Weighted cluster bounds for the Hubbard model of poly(2,5-pentalenylene vinylidene)

An infinite chain of C10H6 units is modelled by one π orbital on each of the sites A, B, C, D, E, F, G, L, M, O (carbon). Each cell's bonds, with the far end's cell offset in brackets, are of five types:
  α: M–O, with t = 2.6
  β: A–B, A–C, F–L, G–L, with t = 2.4
  γ: B–D, C–E, D–F, E–G, with t = 2.4
  δ: D–E, with t = 2.2
  ζ: L–M, M–A(1), with t = 2.2
Coordination numbers are 3 for A, D, E, L and M, 2 for B, C, F and G, and 1 for O.

  H = −Σ_bonds t T_ij + Σ_sites (U/2) q_i²,

with T_ij = Σ_σ (c†_iσ c_jσ + h.c.) and q_i = n_i − 1. Here U = 5. Energies are in eV. There is n = 1 electron per site, and e is the ground-state energy per site. How well do clusters of 2 to 7 sites, and stars, bound e from below?

Bounds are rounded outwards (lower ones down, upper ones up), and levels are rounded down unless marked “about”. Unless stated otherwise, gaps and percentages come from the printed numbers.

Single bonds. Sharing each site's terms equally among its bonds writes H as a sum of two-site operators h.
  α, 1 per cell (1 = M, 2 = O): h = −2.6 T_12 + (5/6) q_1² + 2.5 q_2². With N = 0 to 4 electrons the lowest levels are 10/3, −1.0637, −3.7939, −1.0637 and 10/3.
  β, 4 per cell (1 = A, 2 = B): h = −2.4 T_12 + (5/6) q_1² + 1.25 q_2². The levels are 25/12, −1.3674, −3.8701, −1.3674 and 25/12.
  γ, 4 per cell (1 = B, 2 = D): h = −2.4 T_12 + 1.25 q_1² + (5/6) q_2². The levels are 25/12, −1.3674, −3.8701, −1.3674 and 25/12.
  δ, 1 per cell (1 = D, 2 = E): h = −2.2 T_12 + (5/6)(q_1² + q_2²). The levels are 5/3, −41/30, −3.6449, −41/30 and 5/3.
  ζ, 2 per cell (1 = L, 2 = M): the same h as δ.
The minima add, so e ≥ [−3.7939 + 4 × (−3.8701) + 4 × (−3.8701) − 3.6449 + 2 × (−3.6449)]/10 ≥ −4.5690.

Stars. Give each site its own terms and half of each of its bonds. Its neighbours then enter through a single orbital 2, with hopping ½√(Σt²).
  A and L: Σt² = 2 × 2.4² + 2.2², so h = −√4.09 T_12 + 2.5 q_1², with lowest level −2.9835 at N = 2.
  B, C, F and G: Σt² = 2 × 2.4², so h = −√2.88 T_12 + 2.5 q_1², with lowest level −2.3670 at N = 2.
  D and E: Σt² = 2 × 2.4² + 2.2², so h = −√4.09 T_12 + 2.5 q_1², with lowest level −2.9835 at N = 2.
  M: Σt² = 2.6² + 2 × 2.2², so h = −√4.11 T_12 + 2.5 q_1², with lowest level −2.9930 at N = 2.
  O: Σt² = 2.6², so h = −1.3 T_12 + 2.5 q_1², with lowest level −1.6349 at N = 2.
So e ≥ [2 × (−2.9835) + 4 × (−2.3670) + 2 × (−2.9835) − 2.9930 − 1.6349]/10 ≥ −2.6030.

Upper bounds come from trial states. Uncorrelated sites, filled at random so as to minimize just the on-site terms, have energy 0. A Hartree–Fock state (local spins up to 0.29, hardly any net spin) gives e ≤ −1.9527. Matrix-product states of bond dimension 16, 40 and 100 give e ≤ −2.0483, −2.0809 and −2.0869. A gap is the distance from a lower bound to −2.0869, relative to the energy 2.0869 gained over the uncorrelated sites.

Anderson's clusters. Averaging a ground state over the lattice's symmetries keeps its energy and gives equivalent terms equal means. The equivalent sites are A ~ L, B ~ C ~ F ~ G and D ~ E. So if a cluster operator h has the same total coefficient, for each type of term, as one cell of H − μ Σ q_i, then 10e = ⟨h⟩, which is at least the lowest level λ of h over all sectors of particle number and Sᶻ. Each bound has its own best μ, and a cluster's means refer to a mixture of the lowest states of h with the right density. Several clusters (I, II, …) may share h, and then their λ add. In equal sharing, each of them counts once for every symmetric copy that it has per cell. The table gives the lower bound on e when each total is shared equally, and when the shares are optimized. Sites are named by position, so B1 is site B of cell 1.
row | sites | shape | bonds | largest sector | equal weights | optimized | gap | seconds
(a) | A0 B0 D0; L0 M0 O0; B0 D0 E0 | path; path; path | 1β 1γ; 1α 1ζ; 1γ 1δ | 9 | −3.3022 | −3.0639 | 47% | 0.3
(b) | F0 L0 M0 O0; B0 D0 E0 F0; A0 B0 C0 D0 | path; star; path | 1α 1β 1ζ; 2γ 1δ; 2β 1γ | 36 | −2.9913 | −2.7347 | 31% | 0.7
(c) | A0 B0 D0 E0; L0 M0 O0 A1; F0 G0 L0 M0 | path; star; star | 1β 1γ 1δ; 1α 2ζ; 2β 1ζ | 36 | −2.9241 | −2.7135 | 30% | 0.8
(d) | D0 F0 L0 M0 O0; A0 B0 C0 D0 E0; A0 B0 C0 D0 F0 | path; 5-ring; path | 1α 1β 1γ 1ζ; 2β 2γ 1δ; 2β 2γ | 100 | −2.8066 | −2.5533 | 22% | 2
(e) | D0 F0 L0 M0 O0; A0 B0 D0 E0 F0; F0 G0 L0 M0 A1 | path; tree; tree | 1α 1β 1γ 1ζ; 1β 2γ 1δ; 2β 2ζ | 100 | −2.8251 | −2.5053 | 20% | 2
(f) | D0 E0 F0 L0 M0 O0; A0 B0 C0 D0 E0 F0; F0 G0 L0 M0 O0 A1 | path; 5-ring, one dangling site; tree | 1α 1β 1γ 1δ 1ζ; 2β 3γ 1δ; 1α 2β 2ζ | 400 | −2.6642 | −2.3266 | 11% | 7
(g) | D0 E0 F0 G0 L0 M0 O0; B0 D0 F0 L0 M0 O0 A1 | 5-ring, two dangling sites; tree | 1α 2β 2γ 1δ 1ζ; 1α 1β 2γ 2ζ | 1225 | −2.7087 | −2.3624 | 13% | 7
With equal weights (g) loses to some smaller cluster. Optimized, (d) with 5 sites beats every equal-weight row.

Number the sites as listed, from 1. Row (a) has bonds β 12, γ 23 in I, α 23, ζ 12 in II and γ 12, δ 23 in III. In its certificate, at μ = 0, h is the sum over rows of the coefficient times the average of the operators.
operators | equal share | mean at equal shares (uncertified) | optimized coefficient, rounded
T_ij on γ bonds, total −9.6:
  I: T_23 | 1/2 | 0.83 | −7.6
  III: T_12 | 1/2 | 1.74 | −2
q_i² on A and L, total 5:
  I: q_1² | 2/3 | 0.39 | 2.33
  II: q_1² | 1/3 | 0.38 | 2.67
q_i² on B, C, F and G, total 10:
  I: q_2² | 1/2 | 0.41 | 10.4
  III: q_1² | 1/2 | 0.32 | −0.4
q_i² on D and E, total 5:
  I: q_3² | 1/3 | 0.14 | −0.74
  III: q_2² | 1/3 | 0.37 | 4.83
  III: q_3² | 1/3 | 0.11 | 0.91
The terms that leave no choice add −9.6 T_12 on I; −2.6 T_23 − 4.4 T_12 + 2.5 q_2² + 2.5 q_3² on II; −2.2 T_23 on III.
With 0, 1, 2, … electrons the lowest levels are about 11.99, −6.91, −19.176, −19.201, −19.176, −6.91, 11.99 on I; 7.67, −0.005, −6.01, −7.593, −6.01, −0.005, 7.67 on II; 5.34, −0.98, −3.844, −3.844, −3.844, −0.98, 5.34 on III. The proved minima give e ≥ [−19.2014 − 7.5929 − 3.8442]/10 ≥ −3.0639. Equal weights let ⟨T_12⟩ in III exceed ⟨T_23⟩ in I by 0.91, and the optimum brings both to about 1.28.

Reweighting (a) gains 0.2383, or 20% of its gap at equal weights. By the unrounded bounds of separate runs, reweighting only T_ij gives 48% of that gain, only q_i² gives 42% and only q_i gives under 1%. Reweighting all but T_ij gives 42%, all but q_i² gives 48% and all but q_i gives over 99%.

The gap 0.9770 of (a) splits among the terms of H by the difference of their uncertified means:
term | coefficient per site | mean in the bound | in the best trial state | part of the gap
T_ij on α bonds | −0.26 | 0.822 | 1.502 | −0.177
T_ij on β bonds | −0.96 | 1.474 | 1.038 | 0.419
T_ij on γ bonds | −0.96 | 1.276 | 1.132 | 0.138
T_ij on δ bonds | −0.22 | 1.313 | 0.504 | 0.178
T_ij on ζ bonds | −0.44 | 1.741 | 0.729 | 0.445
q_i² on A and L | 0.5 | 0.348 | 0.342 | −0.003
q_i² on B, C, F and G | 1 | 0.390 | 0.315 | −0.075
q_i² on D and E | 0.5 | 0.305 | 0.342 | 0.019
q_i² on M | 0.25 | 0.385 | 0.363 | −0.006
q_i² on O | 0.25 | 0.126 | 0.282 | 0.039

Result: −2.3266 ≤ e ≤ −2.0869 eV, a gap of 11%. The lower bound comes from row (f), by a separate certificate that is not shown. The best mean-field energy found, −1.9527, is too high by 0.1342 to 0.3739.